The saturation field of the spin-(1, 3/2) XXZ two-leg ladder with single-ion anisotropy

Each cell n ∈ ℤ has spins aₙ and bₙ of lengths 1 and 3/2 (ħ = 1), and

H = H₀ − h Sᶻ_total, with H₀ = Σₙ [aˣₙaˣₙ₊₁ + aʸₙaʸₙ₊₁ + bˣₙbˣₙ₊₁ + bʸₙbʸₙ₊₁ + 1.5 (aᶻₙaᶻₙ₊₁ + bᶻₙbᶻₙ₊₁) + 0.5 (aˣₙbˣₙ + aʸₙbʸₙ) + 0.75 aᶻₙbᶻₙ + 2 [(aᶻₙ)² + (bᶻₙ)²]].

Bracket h_sat, the least h at which the polarized state is a ground state.

Bounds are rounded outwards (lower ones down, upper ones up), but values after ≈ are rounded to the nearest.

The polarized state has ⟨H₀⟩ = 1.5 × 1 + 1.5 × 9/4 + 0.75 × 3/2 + 2 × 1 + 2 × 9/4 = 12.5 per cell. A magnon (one spin lowered by a step) of momentum k costs an eigenvalue of h + T, where the Hermitian matrix T has

T_aa = −6.125 + 2 cos k, T_bb = −9.25 + 3 cos k, T_ab = 0.25√6.

With u = cos k, det(h + T) = h² + 5uh − 15.375h + 6u² − 36.875u + 1801/32. This is h² − 10.375h + 813/32 at k = 0 and h² − 20.375h + 3173/32 at k = π. Over all k, the largest root in h occurs at k = π. Below it a magnon lowers the energy, so h_sat ≥ h₁ = (163 + √1185)/16 ≈ 12.338989.

For each spin let ν = s − Sᶻ and β = S⁺/√(2s). Then, summing the quadratic form over sites, H = const + β†(h + T)β + V, with

V = Σₙ [1.5 [ν(aₙ)ν(aₙ₊₁) + ν(bₙ)ν(bₙ₊₁)] + 0.75 ν(aₙ)ν(bₙ) + (h − 2.125) ν(aₙ)(ν(aₙ) − 1)/2 + (h − 3.25) ν(bₙ)(ν(bₙ) − 1)/3].

Every part is nonnegative at h₁, so h_sat = h₁ exactly.

For comparison, H is the sum of the translates of

K = aˣ₁aˣ₂ + aʸ₁aʸ₂ + bˣ₁bˣ₂ + bʸ₁bʸ₂ + (3/2) (aᶻ₁aᶻ₂ + bᶻ₁bᶻ₂) + (1/4) (aˣ₁bˣ₁ + aʸ₁bʸ₁ + aˣ₂bˣ₂ + aʸ₂bʸ₂) + (3/8) (aᶻ₁bᶻ₁ + aᶻ₂bᶻ₂) + (aᶻ₁)² + (aᶻ₂)² + (bᶻ₁)² + (bᶻ₂)² − h[(1/2) (aᶻ₁ + aᶻ₂ + bᶻ₁ + bᶻ₂)],

whose polarized state lies below all its states with 1, 2, 3 and 4 magnons beyond h ≈ 12.33899, 10.399, 9.234 and 7.806 respectively (no larger number needs more than the highest of these), so h_sat ≤ 12.33899.

With coupling g on (aᶻₙ)² + (bᶻₙ)², and 2, 3 and 4 magnons kept within spans of only 32, 16 and 10 sites, which can understate or hide their binding:

g | h₁ | reached at | from 2 to 4 magnons | best upper bound on a₁…a₃
−2 | (67 + √97)/16 ≈ 4.8031 | k = π | 5.4472 (N = 3) | 5.5485
0.5 | (127 + √537)/16 ≈ 9.3858 | k = π | not needed | 9.3859
1 | (139 + √721)/16 ≈ 10.3657 | k = π | not needed | 10.3658
3 | (187 + √1777)/16 ≈ 14.3222 | k = π | not needed | 14.3222
4 | (211 + √2497)/16 ≈ 16.3106 | k = π | not needed | 16.3107
6 | (259 + √4321)/16 ≈ 20.2959 | k = π | not needed | 20.2959